Two-electron density-matrix bounds for triplet SnC at 2.4 Å, (8e, 8o)

The bond is stretched from 2.02 to 2.4 Å. H is the Coulomb Hamiltonian of 8 electrons in the 8 natural orbitals of a ³B₁ CASSCF/def2-SVP (core potential on Sn) solution, with 10 inner orbitals (5 a₁, 1 a₂, 2 b₁, 2 b₂) kept full. This finite model is defined by its integrals in double precision, and its lower bounds say nothing about the continuum.

Orbitals (C2v labels; main atomic weights):
1 (a₁): σ; Sn 5s 73%, C 2s 20%
2 (a₁): nonbonding σ; C 2s 58%, Sn 5s 21%
3 (b₂): π; Sn 5p 52%, C 2p 47%
4 (a₁): σ; C 2p 67%, Sn 5p 19%
5 (b₁): π; C 2p 79%, Sn 5p 20%
6 (b₂): π*; C 2p 53%, Sn 5p 47%
7 (b₁): π*; Sn 5p 76%, C 2p 21%
8 (a₁): σ*; Sn 5p 57%, C 2p 27%

The determinant Φ with occupations |22211000⟩ and unpaired spins up lies at −250.9466 hartree. E is H's lowest triplet eigenvalue, in millihartree (mEh) from there, and −E will be called the correlation energy. How closely does each positivity condition bound E, and what does it forbid?

Energy bounds are rounded outwards (lower ones down, upper ones up). The gaps and percentages that follow come from the printed numbers, and are rounded down where marked ≥.

⟨H⟩ is linear in the one- and two-electron density matrices (the moments), so its minimum under conditions that every state obeys is a lower bound, here certified in interval arithmetic. The minimizing moments are called the optimum. With annihilators a, occupations n = a†a and their total N, ⟨B†B⟩ ≥ 0 for any linear combination B of monomials aa (D), a†a† (Q) or a†a (G). For aaa (T1) or a†aa (T2), the three-electron terms cancel in ⟨B†B + BB†⟩ ≥ 0. With S_z = S = 1, the sum rules are ⟨X(N↑ − 5)⟩ = ⟨X(N↓ − 3)⟩ = ⟨XS₊⟩ = 0 for X = 1 or a†a. They fix 10 ↑↑, 15 ↑↓ and 3 ↓↓ electron pairs, and 3, 15 and 10 hole pairs. The 876 distinct moments fill blocks of these sizes.
operators | A₁ | A₂ | B₁ | B₂
D, Q, ΔS_z = 0 | 24 | 8 | 16 | 16
D, Q, ΔS_z = ±1 | 8 | 4 | 8 | 8
G, ΔS_z = 0 | 48 | 16 | 32 | 32
G, ΔS_z = ±1 | 24 | 8 | 16 | 16
T1, ΔS_z = ±1/2 | 64 | 48 | 56 | 56
T1, ΔS_z = ±3/2 | 12 | 16 | 14 | 14
T2, ΔS_z = ±1/2 | 224 | 144 | 184 | 184
T2, ΔS_z = ±3/2 | 64 | 48 | 56 | 56

H couples Φ by V = 125 mEh to a function with occupations |22011200⟩ that lies Δ = 208 above it, so those two alone reach about Δ/2 − √(V² + Δ²/4) = −59. Full CI (592 ³B₁ functions) gives a state Ψ with the leading weights |22211000⟩ 0.748, |22011200⟩ 0.086, |22111100⟩ 0.068, |22110110⟩ 0.019, |21220010⟩ 0.0068, |22101101⟩ 0.0067 and occupations 1.975, 1.937, 1.688, 1.001, 0.962, 0.317, 0.068, 0.052. Another triplet lies only about 8.4 mEh higher, so an optimum may resemble a mixture of states more than Ψ. Ψ proves E ≤ −131.71 and is numerically exact, so a lower bound's gap to that is its own slack. Among cheaper upper bounds, CISD (91 functions) gives −114.6, CISDT (288 functions) gives −122.2 and CISDTQ (502 functions) gives −130.87, with excitations counted by orbital occupations.

In the ladder, Pauli caps each spin orbital at one electron. An eigenvalue is the least value of a condition's mean square over B with coefficients of norm 1, and the last column has those below −10⁻⁵ of the next two conditions, at each optimum.
conditions | E ≥ | gap | gap over −E | seconds | eigenvalues
D | −4023 | 3891.29 | 2954% | 0.5 | Q −2.9, G −12
D+Pauli | −2881 | 2749.29 | 2087% | 0.5 | Q −0.99, G −4.9
DQ | −1500 | 1368.29 | 1039% | 0.5 | G −2.2, T1 −0.38
DG | −188.0 | 56.29 | 43% | 0.7 | Q −0.074, T1 −0.076
DQG | −164.1 | 32.39 | 25% | 0.8 | T1 −0.040, T2 −0.041
DQG+T1 | −150.33 | 18.62 | 14% | 1.5 | T2 −0.018
DQG+T2 | −135.60 | 3.89 | 3.0% | 8.6 | T1 −0.0043
DQG+T1+T2 | −135.40 | 3.69 | 2.8% | 9.6 | –

D alone lets orbital 2 [nonbonding σ] hold 3.79 electrons, and Pauli closes 29% of the D gap.

The D+Pauli optimum violates Q, for example on orbitals 1 [σ] and 2 [nonbonding σ]. Take B₁ = a†₂↑a†₂↓ and B₂ = a†₁↑a†₁↓.
rounded mean of | Ψ | D+Pauli
B₁†B₁ = (1−n₂↑)(1−n₂↓) = 1 − n₂↑ − n₂↓ + n₂↑n₂↓ | 0.010 | 0.213
B₂†B₂ = (1−n₁↑)(1−n₁↓) = 1 − n₁↑ − n₁↓ + n₁↑n₁↓ | 0.006 | 0.067
B₁†B₂ = a₂↓a₂↑a†₁↑a†₁↓ = a†₁↑a†₁↓a₂↓a₂↑ | 0.005 | −1.044
In the last column the cross term's size exceeds the Cauchy–Schwarz limit √(0.213×0.067) = 0.119. For B = B₁ + B₂, ⟨B†B⟩ = 0.213 + 0.067 − 2×1.044 = −1.808, against 0.026 in Ψ. In all, Q closes 50% of the D+Pauli gap. Imposing this 2×2 block alone gives E ≥ −2787, or 6.8% of the gain from Q. All of Q on these 2 orbitals gives E ≥ −2625, or 19% of that gain.

The DQ optimum violates G, for example on orbitals 3 [π] and 6 [π*]. Take B₁ = a†₆↑a₃↓ and B₂ = a†₃↑a₆↓.
rounded mean of | Ψ | DQ
B₁†B₁ = n₃↓(1−n₆↑) = n₃↓ − n₃↓n₆↑ | 0.785 | −0.380
B₂†B₂ = (1−n₃↑)n₆↓ = n₆↓ − n₃↑n₆↓ | 0.100 | −0.380
B₁†B₂ = a†₃↓a₆↑a†₃↑a₆↓ = −a†₃↑a†₃↓a₆↓a₆↑ | 0.272 | 1.120
The last column's −0.380 for B₁ is already impossible, and the cross term makes it worse. For B = B₁ − B₂, ⟨B†B⟩ = −0.380 − 0.380 − 2×1.120 = −3.000, against 0.341 in Ψ. In all, G closes 98% of the DQ gap. Imposing this 2×2 block alone gives E ≥ −1462, or 2.8% of the gain from G. All of G on these 2 orbitals gives E ≥ −1436, or 4.8% of that gain.

The DG optimum violates Q, for example on orbitals 1 [σ] and 7 [π*]. For B = a†₁↓a†₇↑, B†B = (1−n₁↓)(1−n₇↑) = 1 − n₁↓ − n₇↑ + n₁↓n₇↑ has the mean 0.006 in Ψ, but −0.012 in that optimum. In all, Q closes 42% of the DG gap. Imposing this inequality alone gains next to nothing. All of Q on these 2 orbitals gains next to nothing.

The DQG optimum violates T1, for example on orbitals 3 [π] and 6 [π*]. For B = a₆↑a₃↓a₃↑ (braces are anticommutators), {B†, B} = n₃↑n₃↓n₆↑ + (1−n₃↑)(1−n₃↓)(1−n₆↑) = 1 − n₃↑ − n₃↓ − n₆↑ + n₃↑n₃↓ + n₃↑n₆↑ + n₃↓n₆↑ has the mean 0.004 in Ψ, but −0.021 in that optimum. In all, T1 closes 43% of the DQG gap. Imposing this inequality alone gains next to nothing. All of T1 on these 2 orbitals gains next to nothing.

The DQG optimum violates T2, for example on orbitals 3, 5 [π] and 7 [π*]. For B = a†₃↓a₇↑a₅↑, {B†, B} = (1−n₃↓)n₅↑n₇↑ + n₃↓(1−n₅↑)(1−n₇↑) = n₃↓ − n₃↓n₅↑ − n₃↓n₇↑ + n₅↑n₇↑ has the mean 0.005 in Ψ, but −0.013 in that optimum. In all, T2 closes 88% of the DQG gap. Imposing this inequality alone gains next to nothing. All of T2 on these 3 orbitals gains next to nothing.

The DQG+T1 optimum violates T2, for example on orbitals 1 [σ], 2 [nonbonding σ] and 5 [π]. Take B₁ = a†₂↑a₅↓a₁↓ and B₂ = a†₁↑a₅↓a₁↓.
rounded mean of | Ψ | DQG+T1
{B₁†, B₁} = n₁↓(1−n₂↑)n₅↓ + (1−n₁↓)n₂↑(1−n₅↓) = n₂↑ − n₁↓n₂↑ + n₁↓n₅↓ − n₂↑n₅↓ | 0.0099 | 0.0094
{B₂†, B₂} = (1−n₁↑)n₁↓n₅↓ + n₁↑(1−n₁↓)(1−n₅↓) | 0.0075 | 0.0028
{B₁†, B₂} = −[n₁↓n₅↓ − (1−n₁↓)(1−n₅↓)]a†₁↑a₂↑ = (1 − n₁↓ − n₅↓)a†₁↑a₂↑ | 0.0029 | 0.0062
In the last column the cross term's size exceeds the Cauchy–Schwarz limit √(0.0094×0.0028) = 0.0051. For B = B₁ − 2B₂, ⟨B†B + BB†⟩ = 0.0094 + 4×0.0028 − 4×0.0062 = −0.0042, against 0.0283 in Ψ. In all, T2 closes 80% of the DQG+T1 gap. Imposing this 2×2 block alone gains next to nothing. All of T2 on these 3 orbitals gains next to nothing.

The optima's moments, here and above, are uncertified. In this selection, n with no arrow counts both spins, and S is an orbital's spin.
rounded mean of | Ψ | DQG+T1+T2 | DQG+T1 | DQG | DQ
n₁ | 1.975 | 1.971 | 1.962 | 1.940 | 1.000
n₂ | 1.937 | 1.927 | 1.916 | 1.896 | 1.000
n₃ | 1.688 | 1.574 | 1.455 | 1.422 | 1.000
n₄ | 1.001 | 1.011 | 1.050 | 1.071 | 1.000
n₅ | 0.962 | 1.028 | 1.084 | 1.098 | 1.000
n₆ | 0.317 | 0.309 | 0.294 | 0.303 | 1.000
n₇ | 0.068 | 0.122 | 0.166 | 0.191 | 1.000
n₈ | 0.052 | 0.058 | 0.073 | 0.080 | 1.000
a†₆↑a†₆↓a₃↓a₃↑ | −0.272 | −0.243 | −0.203 | −0.203 | −1.120
a†₈↑a†₈↓a₂↓a₂↑ | −0.054 | −0.056 | −0.067 | −0.079 | −0.322
a†₇↑a†₇↓a₁↓a₁↑ | −0.053 | −0.049 | −0.058 | −0.071 | 0.803
S₄·S₅ | 0.227 | 0.200 | 0.165 | 0.157 | 0.063
S₃·S₅ | −0.020 | −0.014 | 0.002 | −0.025 | 0.063

So −135.40 ≤ E ≤ −131.71. CISD provably holds at least 114.6/164.1 ≥ 69.8% of the correlation energy by DQG, and 114.6/135.40 ≥ 84.6% by DQG+T1+T2.